Delsarte–Yudin bounds for 104 pure states on ℂP² with the Yukawa repulsion exp(−3r)/r

N = 104 pure states of a system with 3 levels act as classical particles. Unit vectors x and y have the distance r = √(1 − |⟨x,y⟩|²). The energy E sums exp(−3r)/r over all 5356 pairs, and E₀ is its minimum.

Bounds are rounded outwards (lower ones down, upper ones up). Gaps come from the printed bounds, and shares of the gap are rounded so that they add up.

Write exp(−3r)/r as f(t), with t = |⟨x,y⟩|². The zonal polynomials of ℂP² are P₁ = (3t − 1)/2, P₂ = (10t² − 8t + 1)/3, P₃ = (35t³ − 45t² + 15t − 1)/4, P₄ = (126t⁴ − 224t³ + 126t² − 24t + 1)/5, P₅ = (462t⁵ − 1050t⁴ + 840t³ − 280t² + 35t − 1)/6, P₆ = (1716t⁶ − 4752t⁵ + 4950t⁴ − 2400t³ + 540t² − 48t + 1)/7, … By the addition theorem, each structure factor S_k = 1 + (1/52) Σ_pairs P_k(t) is a sum of squares. For h = Σ c_k P_k,
E = 5408 c₀ − 52 h(1) + Σ_pairs (f − h) + 52 Σ_(k≥1) c_k S_k,
so E₀ ≥ 5408 c₀ − 52 h(1) if h ≤ f and c₁, c₂, … ≥ 0.

Where should h touch f? The uniform moments are ⟨t^j⟩ = 1/3, 1/6, 1/10, 1/15, 1/21, 1/28, 1/36, … If S₁ to S_m vanished, a particle's 103 partners would have Σ t^j = 104⟨t^j⟩ − 1 = 101/3, 49/3, 47/5, 89/15, 83/21, 19/7, 17/9, … up to j = m. Rule m, the Gauss or Radau quadrature for these sums, puts w partners at each root t of a polynomial. As f's derivatives are nonnegative, its Hermite interpolant there is an h ≤ f. Each has c_k ≥ 0, and proves E₀ ≥ 52 Σ w f. The last column is the rule's own 1 + Σ w P_(m+1)(t), which no real configuration can make negative. All entries are calculated from the unrounded t and w.
m | polynomial | t (w) | f(t) | lower bound | S_(m+1)
1 | 309t − 101 | 0.327 (103) | 0.1040 | 556 | −18
2 | t(101t − 49) | 0 (33.61), 0.485 (69.39) | 0.04979, 0.1619 | 671 | −13
3 | 475t² − 362t + 43 | 0.147 (63.44), 0.615 (39.56) | 0.06783, 0.2504 | 738.9 | −6.3
4 | t(215t² − 200t + 37) | 0 (15.93), 0.255 (59.78), 0.675 (27.3) | 0.04979, 0.08692, 0.3178 | 762.4 | −3.9
5 | 595t³ − 675t² + 195t − 11 | 0.074 (35.77), 0.351 (46.56), 0.709 (20.68) | 0.05796, 0.1108, 0.3674 | 771.08 | −0.31
6 | t(308t³ − 357t² + 108t − 7) | 0 (2.97), 0.089 (34.83), 0.359 (44.88), 0.711 (20.31) | 0.04979, 0.05979, 0.1132, 0.3703 | 771.37 | 5.0
At m = 7, 252t⁴ + 952t³ − 1323t² + 402t − 23 has a root outside (0, 1). Rule 6 has S₈ = 0.78, S₉ = −2.1, S₁₀ = 2.5, S₁₁ = 0.58, S₁₂ = 1.5.

For an explicit h of degree 5, round the nodes to 0.05, 0.05, 0.35, 0.35, 0.7, 0.7 (doubled where h is tangent). Calculated unrounded and shown to 6 decimals, f's divided differences are
order 0: 0.055112, 0.055112, 0.11044, 0.11044, 0.353037, 0.353037
order 1: 0.113821, 0.184426, 0.290429, 0.693136, 1.555228
order 2: 0.235349, 0.353342, 1.150593, 2.46312
order 3: 0.393309, 1.226539, 3.750078
order 4: 1.281893, 3.882368
order 5: 4.000731
h = 0.055112 + 0.113821(t − 0.05) + 0.235349(t − 0.05)² + 0.393309(t − 0.05)²(t − 0.35) + 1.281893(t − 0.05)²(t − 0.35)² + 4.000731(t − 0.05)²(t − 0.35)²(t − 0.7)
= 0.0492 + 0.127521t − 0.293781t² + 2.388347t³ − 4.719203t⁴ + 4.000731t⁵
= 0.157476 + 0.397992 P₁ + 0.441653 P₂ + 0.33019 P₃ + 0.173546 P₄ + 0.051958 P₅.
Here f − h = (t − 0.05)²(t − 0.35)²(t − 0.7)² f⁽⁶⁾(ξ)/720 ≥ 0, h(1) = 1.552815 and E₀ ≥ 770.8.

Rule 6 violates S₉ ≥ 0. Linear programs go further, with h ≤ f proved in interval arithmetic.
degree | k > 6 held at S_k ≈ 0 | nearest shells t (w) with w ≥ 0.01, uncertified | lower bound | next S_k ≤ −0.002 (k ≤ 22) | seconds
9 | 8, 9 | 0.238 (18.28), 0.388 (34.22), 0.713 (19.71) | 771.69 | – | 0.04

The best of 1000 numerical descents has, numerically, 104 inequivalent sites, with t from 0.0004 to 0.790. Its verified energy gives 771.69 ≤ E₀ ≤ 773.83. Random positions average 915.4, so the correlation energy (the amount that the upper bound saves) is 141.6. Relative to the correlation energy, the gap is 154% at degree 1, 73% at 2, 25% at 3, 8.1% at 4, 1.9% at 5, 1.7% at 6 and 1.5% at 9.

Of the remaining gap of 2.14, Σ (f − h) supplies 71.2% (all shares are uncertified, and from unrounded values). Here the trial's pairs are assigned to the relaxed optimum's nearest shell in t:
r | partners, relaxed | partners, trial | share of gap
0.535 | 19.7 | 20.06 | 48.3%
0.783 | 34.2 | 30.71 | 8.2%
0.873 | 18.3 | 22.29 | 1.4%
0.967 | 30.8 | 29.94 | 13.3%
The S_k supply 28.8%. Forbidding P_k at degree 9 adds the last column to the relative gap. A 0 means zero within the solvers' tolerance.
k | c_k | relaxed S_k | trial S_k | share of gap | loss
1 | 0.401 | 0 | 1.3×10⁻⁵ | under 0.1% | 305%
2 | 0.447 | 0 | 0.00016 | 0.2% | 131%
3 | 0.340 | 0 | 0.0013 | 1.1% | 61%
4 | 0.181 | 0 | 0.0069 | 3.0% | 20%
5 | 0.0587 | 0 | 0.038 | 5.5% | 6.0%
6 | 0 | 0.18 | 1.0 | 0% | 0
7 | 0 | 4.8 | 3.0 | 0% | 0
8 | 0.00571 | 0 | 0.70 | 9.8% | 0.052%
9 | 0.00915 | 0 | 0.41 | 9.2% | 0.23%

No slack term can exceed the gap, so a ground state has every r ≥ 0.16 (by interval bounds on the last f − h; the trial's least is 0.459) and S₁ ≤ 2.14/(52c₁) ≤ 0.11.